A ground-state mean from energy bounds: an Ising model with transverse fields on some sites on a graph of six sites and six bonds

Each site has a spin ½ with Pauli matrices X, Y, Z, and a string is a product of these. Enclose ⟨O⟩ in any ground state, for
  (a) H = −Z₁Z₂ − Z₂Z₃ − Z₂Z₄ − Z₃Z₅ − Z₄Z₅ − Z₅Z₆ − 4X₁ − 3X₂ − X₄
    O = X₂
  (b) H = Z₁Z₂ + Z₂Z₃ + Z₂Z₄ + Z₃Z₅ + Z₄Z₅ + Z₅Z₆ − X₂ − 2X₄
    O = −Z₁Z₂ − Z₂Z₃ − Z₂Z₄ − Z₃Z₅ − Z₄Z₅ − Z₅Z₆
  (c) H = 2Z₁Z₂ + 3Z₂Z₃ + Z₂Z₄ + Z₃Z₅ + 3Z₄Z₅ + 2Z₅Z₆ − 4X₁ − X₂ − 4X₆
    O = −Z₁Z₂ − Z₂Z₃ − Z₂Z₄ − Z₃Z₅ − Z₄Z₅ − Z₅Z₆

Bounds are rounded outwards (lower ones down, upper ones up). Percentages come from the rounded numbers as printed.

(a) For an upper bound, take these blocks side by side (unnormalized, with Z = 1 on ↑):
  6|↑↑↑⟩ + 3|↑↓↑⟩ + 5|↓↑↑⟩ + 3|↓↓↑⟩ on sites 1, 2 and 3, with ⟨X₁⟩ = 78/79, ⟨X₂⟩ = 66/79, ⟨Z₂⟩ = ⟨Z₂Z₃⟩ = 43/79, ⟨Z₃⟩ = 1, ⟨Z₁Z₂⟩ = 11/79
  3|↑↑↑⟩ + |↓↑↑⟩ on sites 4, 5 and 6, with ⟨X₄⟩ = 3/5, ⟨Z₄⟩ = ⟨Z₄Z₅⟩ = 4/5, ⟨Z₅⟩ = ⟨Z₅Z₆⟩ = 1
A term's mean is the product of its parts' means in the blocks. This gives ⟨H⟩ = −11/79 − 43/79 − (43/79)·(4/5) − 1 − 4/5 − 1 − 4·(78/79) − 3·(66/79) − 3/5 = −867/79 ≤ −10.9746.

If K = H + λO has ⟨K⟩ ≥ L in every state, then in a ground state λ⟨O⟩ is at least L minus the trial energy.

For λ = 3/2, K = −Z₁Z₂ − Z₂Z₃ − Z₂Z₄ − Z₃Z₅ − Z₄Z₅ − Z₅Z₆ − 4X₁ − (3/2)X₂ − X₄. On any set of mutually anticommuting strings P, Σ⟨P⟩² ≤ 1, because the operator Σ⟨P⟩P has the mean Σ⟨P⟩² and squares to that same number. These inequalities can be added with weights. The weighted sets
  12 × {Z₁Z₂, X₁}
  4 × {Z₂Z₃, X₂}
  3 × {Z₂Z₄, X₂}
  1 × {Z₂Z₄, X₄}
  3 × {Z₃Z₅}
  4 × {Z₄Z₅, X₄}
  3 × {Z₅Z₆}
add up to 12⟨Z₁Z₂⟩² + 4⟨Z₂Z₃⟩² + 4⟨Z₂Z₄⟩² + 3⟨Z₃Z₅⟩² + 4⟨Z₄Z₅⟩² + 3⟨Z₅Z₆⟩² + 12⟨X₁⟩² + 7⟨X₂⟩² + 5⟨X₄⟩² ≤ 30. By Cauchy–Schwarz, with each squared coupling divided by its coefficient in that sum,
  ⟨K⟩² ≤ 30·(1/12 + 1/4 + 1/4 + 1/3 + 1/4 + 1/3 + 16/12 + (9/4)/7 + 1/5) = 1409/14,
so ⟨O⟩ ≥ (−√(1409/14) + 10.9746)/(3/2) ≥ 0.628.

For λ = −4, K = −Z₁Z₂ − Z₂Z₃ − Z₂Z₄ − Z₃Z₅ − Z₄Z₅ − Z₅Z₆ − 4X₁ − 7X₂ − X₄. The weighted sets
  8 × {Z₁Z₂, X₁}
  7 × {Z₂Z₃, X₂}
  7 × {Z₂Z₄, X₂}
  2 × {Z₃Z₅}
  3 × {Z₄Z₅, X₄}
  2 × {Z₅Z₆}
add up to 8⟨Z₁Z₂⟩² + 7⟨Z₂Z₃⟩² + 7⟨Z₂Z₄⟩² + 2⟨Z₃Z₅⟩² + 3⟨Z₄Z₅⟩² + 2⟨Z₅Z₆⟩² + 8⟨X₁⟩² + 14⟨X₂⟩² + 3⟨X₄⟩² ≤ 29. By Cauchy–Schwarz,
  ⟨K⟩² ≤ 29·(1/8 + 1/7 + 1/7 + 1/2 + 1/3 + 1/2 + 16/8 + 49/14 + 1/3) = 36917/168,
so ⟨O⟩ ≤ (√(36917/168) − 10.9746)/4 ≤ 0.963.

Hence 0.628 ≤ ⟨O⟩ ≤ 0.963, which is 17% of [−1, 1]. Numerically (uncertified) ⟨O⟩ ≈ 0.842.

(b) For an upper bound, take these blocks side by side:
  |↑↑↑⟩ + 5|↑↓↑⟩ on sites 1, 2 and 3, with ⟨X₂⟩ = 5/13, ⟨Z₂⟩ = ⟨Z₁Z₂⟩ = ⟨Z₂Z₃⟩ = −12/13, ⟨Z₃⟩ = 1
  5|↑↓↑⟩ + 2|↓↓↑⟩ on sites 4, 5 and 6, with ⟨X₄⟩ = 20/29, ⟨Z₄⟩ = 21/29, ⟨Z₅⟩ = ⟨Z₅Z₆⟩ = −1, ⟨Z₄Z₅⟩ = −21/29
This gives ⟨H⟩ = −12/13 − 12/13 + (−12/13)·(21/29) − 1 − 21/29 − 1 − 5/13 − 2·(20/29) = −2640/377 ≤ −7.0026.

For λ = 1/2, K = (1/2)Z₁Z₂ + (1/2)Z₂Z₃ + (1/2)Z₂Z₄ + (1/2)Z₃Z₅ + (1/2)Z₄Z₅ + (1/2)Z₅Z₆ − X₂ − 2X₄. The weighted sets
  3 × {Z₁Z₂, X₂}
  3 × {Z₂Z₃, X₂}
  4 × {Z₂Z₄, X₄}
  2 × {Z₃Z₅}
  5 × {Z₄Z₅, X₄}
  2 × {Z₅Z₆}
add up to 3⟨Z₁Z₂⟩² + 3⟨Z₂Z₃⟩² + 4⟨Z₂Z₄⟩² + 2⟨Z₃Z₅⟩² + 5⟨Z₄Z₅⟩² + 2⟨Z₅Z₆⟩² + 6⟨X₂⟩² + 9⟨X₄⟩² ≤ 19. By Cauchy–Schwarz,
  ⟨K⟩² ≤ 19·((1/4)/3 + (1/4)/3 + (1/4)/4 + (1/4)/2 + (1/4)/5 + (1/4)/2 + 1/6 + 4/9) = 15599/720,
so ⟨O⟩ ≥ (−√(15599/720) + 7.0026)/(1/2) ≥ 4.696.

For λ = −1/2, K = (3/2)Z₁Z₂ + (3/2)Z₂Z₃ + (3/2)Z₂Z₄ + (3/2)Z₃Z₅ + (3/2)Z₄Z₅ + (3/2)Z₅Z₆ − X₂ − 2X₄. The weighted sets
  4 × {Z₁Z₂, X₂}
  4 × {Z₂Z₃, X₂}
  5 × {Z₂Z₄, X₄}
  4 × {Z₃Z₅}
  5 × {Z₄Z₅, X₄}
  4 × {Z₅Z₆}
add up to 4⟨Z₁Z₂⟩² + 4⟨Z₂Z₃⟩² + 5⟨Z₂Z₄⟩² + 4⟨Z₃Z₅⟩² + 5⟨Z₄Z₅⟩² + 4⟨Z₅Z₆⟩² + 8⟨X₂⟩² + 10⟨X₄⟩² ≤ 26. By Cauchy–Schwarz,
  ⟨K⟩² ≤ 26·((9/4)/4 + (9/4)/4 + (9/4)/5 + (9/4)/4 + (9/4)/5 + (9/4)/4 + 1/8 + 4/10) = 1911/20,
so ⟨O⟩ ≤ (√(1911/20) − 7.0026)/(1/2) ≤ 5.545.

Hence 4.696 ≤ ⟨O⟩ ≤ 5.545, which is 7.1% of [−6, 6]. Numerically ⟨O⟩ ≈ 5.212.

(c) For an upper bound, take these blocks side by side:
  |↑↑↑⟩ + 7|↑↓↑⟩ + |↓↑↑⟩ + 4|↓↓↑⟩ on sites 1, 2 and 3, with ⟨X₁⟩ = 58/67, ⟨X₂⟩ = 22/67, ⟨Z₂⟩ = ⟨Z₂Z₃⟩ = −63/67, ⟨Z₃⟩ = 1, ⟨Z₁Z₂⟩ = −33/67
  3|↑↓↑⟩ + 2|↑↓↓⟩ on sites 4, 5 and 6, with ⟨Z₄⟩ = 1, ⟨Z₅⟩ = ⟨Z₄Z₅⟩ = −1, ⟨X₆⟩ = 12/13, ⟨Z₅Z₆⟩ = −5/13
This gives ⟨H⟩ = 2·(−33/67) + 3·(−63/67) − 63/67 − 1 + 3·(−1) + 2·(−5/13) − 4·(58/67) − 22/67 − 4·(12/13) ≤ −16.9988.

For λ = 1/2, K = (3/2)Z₁Z₂ + (5/2)Z₂Z₃ + (1/2)Z₂Z₄ + (1/2)Z₃Z₅ + (5/2)Z₄Z₅ + (3/2)Z₅Z₆ − 4X₁ − X₂ − 4X₆. The weighted sets
  8 × {Z₁Z₂, X₁}
  5 × {Z₂Z₃, X₂}
  1 × {Z₂Z₄, X₂}
  1 × {Z₃Z₅}
  5 × {Z₄Z₅}
  8 × {Z₅Z₆, X₆}
add up to 8⟨Z₁Z₂⟩² + 5⟨Z₂Z₃⟩² + ⟨Z₂Z₄⟩² + ⟨Z₃Z₅⟩² + 5⟨Z₄Z₅⟩² + 8⟨Z₅Z₆⟩² + 8⟨X₁⟩² + 6⟨X₂⟩² + 8⟨X₆⟩² ≤ 28. By Cauchy–Schwarz,
  ⟨K⟩² ≤ 28·((9/4)/8 + (25/4)/5 + (1/4)/1 + (1/4)/1 + (25/4)/5 + (9/4)/8 + 16/8 + 1/6 + 16/8) = 2597/12,
so ⟨O⟩ ≥ (−√(2597/12) + 16.9988)/(1/2) ≥ 4.575.

For λ = −1, K = 3Z₁Z₂ + 4Z₂Z₃ + 2Z₂Z₄ + 2Z₃Z₅ + 4Z₄Z₅ + 3Z₅Z₆ − 4X₁ − X₂ − 4X₆. The weighted sets
  5 × {Z₁Z₂, X₁}
  4 × {Z₂Z₃, X₂}
  2 × {Z₂Z₄, X₂}
  2 × {Z₃Z₅}
  4 × {Z₄Z₅}
  5 × {Z₅Z₆, X₆}
add up to 5⟨Z₁Z₂⟩² + 4⟨Z₂Z₃⟩² + 2⟨Z₂Z₄⟩² + 2⟨Z₃Z₅⟩² + 4⟨Z₄Z₅⟩² + 5⟨Z₅Z₆⟩² + 5⟨X₁⟩² + 6⟨X₂⟩² + 5⟨X₆⟩² ≤ 22. By Cauchy–Schwarz,
  ⟨K⟩² ≤ 22·(9/5 + 16/4 + 4/2 + 4/2 + 16/4 + 9/5 + 16/5 + 1/6 + 16/5) = 1463/3,
so ⟨O⟩ ≤ (√(1463/3) − 16.9988) ≤ 5.085.

Hence 4.575 ≤ ⟨O⟩ ≤ 5.085, which is 4.3% of [−6, 6]. Numerically ⟨O⟩ ≈ 4.833.